Pairing of 37 active neutrons in orbits of a spherical Nilsson potential: quasi-spin bounds

Above a frozen core, the model keeps five levels (2p1/2, 1g9/2, 0i11/2, 0j15/2, 2d5/2) at ε = 0, 3.3, 4.8, 5.1, 6.6 MeV, with room for 1, 5, 6, 8, 3 time-reversed pairs. Of the 37 neutrons, one in 0i11/2 stays unpaired (seniority 1), and its fixed energy 4.8 is left out. With p_j pairs in level j, and S₊ = Σ S_j₊ creating a pair in any state,
H = 6.6 p₂ + 9.6 p₃ + 10.2 p₄ + 13.2 p₅ − G S₊S₋, G = 0.5 MeV.
Bound the lowest energy E in this sector.

Bounds are rounded outwards (lower ones down, upper ones up), and the terms that go into them to the safe side. Gaps come from the printed numbers, unless stated otherwise.

Blocking leaves Ω = 1, 5, 5, 8, 3 places for 18 pairs. The levels are quasi-spins 1/2, 5/2, 5/2, 4, 3/2, with S_j₊S_j₋ = p_j(Ω_j − p_j + 1). The Fermi sea p = (1, 5, 5, 7, 0) gives E ≤ 152.4 − 0.5·(1·1 + 5·1 + 5·1 + 7·2) = 139.9. The total quasi-spin is ≤ 11, so its Casimir gives S₊S₋ ≤ 18·5 = 90 and E ≥ 152.4 − 0.5·90 = 107.4. The state φ that attains 90 fills each level to 9/11, and has energy (9/11)·202.2 − 45 ≤ 120.44.

Cauchy–Schwarz. Here the hole ordering S₊S₋ = S₋S₊ + 14 does better. With weights w = 0.03, 0.2, 0.24, 0.34, 0.19 of sum 1, S₋S₊ ≤ Σ S_j₋S_j₊/w_j, so H ≥ Σ f_j(p_j) − 7 with convex f_j:
f₁ = −(0.5/0.03)(p + 1)(1 − p), increments 16.67
f₂ = 6.6 p − (0.5/0.2)(p + 1)(5 − p), increments −0.90, 4.10, 9.10, 14.10, 19.10
f₃ = 9.6 p − (0.5/0.24)(p + 1)(5 − p), increments 3.35, 7.52, 11.68, 15.85, 20.02
f₄ = 10.2 p − (0.5/0.34)(p + 1)(8 − p), increments 1.38, 4.32, 7.26, 10.20, 13.14, 16.08, 19.02, 21.96
f₅ = 13.2 p − (0.5/0.19)(p + 1)(3 − p), increments 10.57, 15.83, 21.09
The 18 smallest increments end at 19.02 (next: 19.10) and give p = (1, 4, 4, 7, 2), so E ≥ 0 + 13.9 + 27.983 + 59.635 + 18.505 − 7 ≥ 113.02.

Schur complement. The state φ draws 18 of 22 places without replacement, so its energy variance is (18·4/21)·[2033.64/22 − (202.2/22)²] ≤ 27.31. Orthogonal to φ the quasi-spin is ≤ 10, so S₊S₋ ≤ 17·4 and H ≥ 152.4 − 0.5·68 = 118.4. With φ's energy rounded down, the lower root of (120.436 − E)(118.4 − E) = 27.31 gives E ≥ 114.09.

Two-level pieces. Write H as a sum of four pieces, each with one step of the spectrum and a share of G, so that E is at least the sum of their minima. With q pairs above level k, a piece is tridiagonal in q, for two quasi-spins that Perron–Frobenius makes maximal.
k | piece | quasi-spins | q | lowest ≥
1 | 6.6 q − 0.005 S₊S₋ | 1/2, 21/2 | 17 to 18 | 111.769
2 | 3 q − 0.195 S₊S₋ | 3, 8 | 12 to 16 | 20.608
3 | 0.6 q − 0.055 S₊S₋ | 11/2, 11/2 | 7 to 11 | 0.202
4 | 3 q − 0.245 S₊S₋ | 19/2, 3/2 | 0 to 3 | −15.569
Piece 1 has diagonal (111.77, 118.44) and off-diagonal −0.005·(√72). Shifted by −111.769, its pivots are 0.00100, 4.9 > 0.
Piece 2 has diagonal (23.13, 26.91, 31.47, 36.81, 42.93) and off-diagonal −0.195·(√312, √420, √360, √192). Shifted by −20.608, its pivots are 2.52, 1.60, 0.867, 0.416, 4.8 > 0.
Piece 4 has diagonal (−8.82, −10.23, −10.66, −10.11) and off-diagonal −0.245·(√108, √204, √192). Shifted by 15.569, its pivots are 6.75, 4.38, 2.11, 0.0030 > 0.
Summing all four, E ≥ 117.01.

Barta. No off-diagonal element of H is positive, so E is at least the least local energy Hψ/ψ of any ψ > 0. With the amplitude Π x_j^p_j on each placement of the 18 pairs, Hψ/ψ = Σ 2ε_j p_j − G[18 + (Σ p_j/x_j)(Σ (Ω_j − p_j) x_j)]. For x = 1, 0.6745, 0.5316, 0.503, 0.3627, the five lowest of the 54 fillings p and the highest are
(1, 1, 5, 8, 3): 175.8 − 0.5·(18 + 36.0641·2.698) ≥ 118.149
(0, 2, 5, 8, 3): 182.4 − 0.5·(18 + 36.5466·3.0235) ≥ 118.150
(1, 5, 1, 8, 3): 163.8 − 0.5·(18 + 34.4699·2.1264) ≥ 118.151
(1, 5, 5, 7, 0): 152.4 − 0.5·(18 + 31.735·1.5911) ≥ 118.153
(1, 5, 5, 4, 3): 161.4 − 0.5·(18 + 34.0421·2.012) ≥ 118.153
(0, 5, 5, 8, 0): 162.6 − 0.5·(18 + 32.7231·2.0881) ≥ 119.435
So E ≥ 118.149.

The projected BCS state (S₁₊ + 0.66 S₂₊ + 0.51 S₃₊ + 0.49 S₄₊ + 0.36 S₅₊)¹⁸|blocked⟩/18! has a squared norm of about 8.04×10⁻⁷, the t¹⁸ coefficient of (1 + t) (1 + 0.4356 t)⁵ (1 + 0.2601 t)⁵ (1 + 0.2401 t)⁸ (1 + 0.1296 t)³. It has ⟨p⟩ ≈ 0.948, 4.43, 4.10, 6.46, 2.06 and, from unrounded values, Σ 2ε_j⟨p_j⟩ ≤ 161.68246 and ⟨S₊S₋⟩ ≥ 86.60353, so E ≤ 161.68246 − 0.5·86.60353 ≤ 118.3807. Barta's least and greatest local energies Hψ/ψ for a converged ψ > 0 (54 components, 20 ms) give 118.3780 ≤ E ≤ 118.3781, with ⟨p⟩ ≈ 0.948, 4.44, 4.12, 6.45, 2.04. That upper bound is a gain of 21.5219 MeV on the sea, of which this projected state misses 0.012%.

The column G = 0.5 gives the gap from each lower bound above to 118.3781, as a share of that gain. The other two use their own gains, and retuned, unrounded bounds.
method | G = 0.125 | G = 0.5 | G = 2 | time
Casimir | 424% | 51% | 11% | <1 ms
Cauchy–Schwarz | 57% | 25% | 18% | 0.1 s
Schur | 388% | 20% | 0.23% | <1 ms
two-level pieces | 75% | 6.4% | 0.49% | 80 ms
Barta | 35% | 1.1% | 0.056% | 50 ms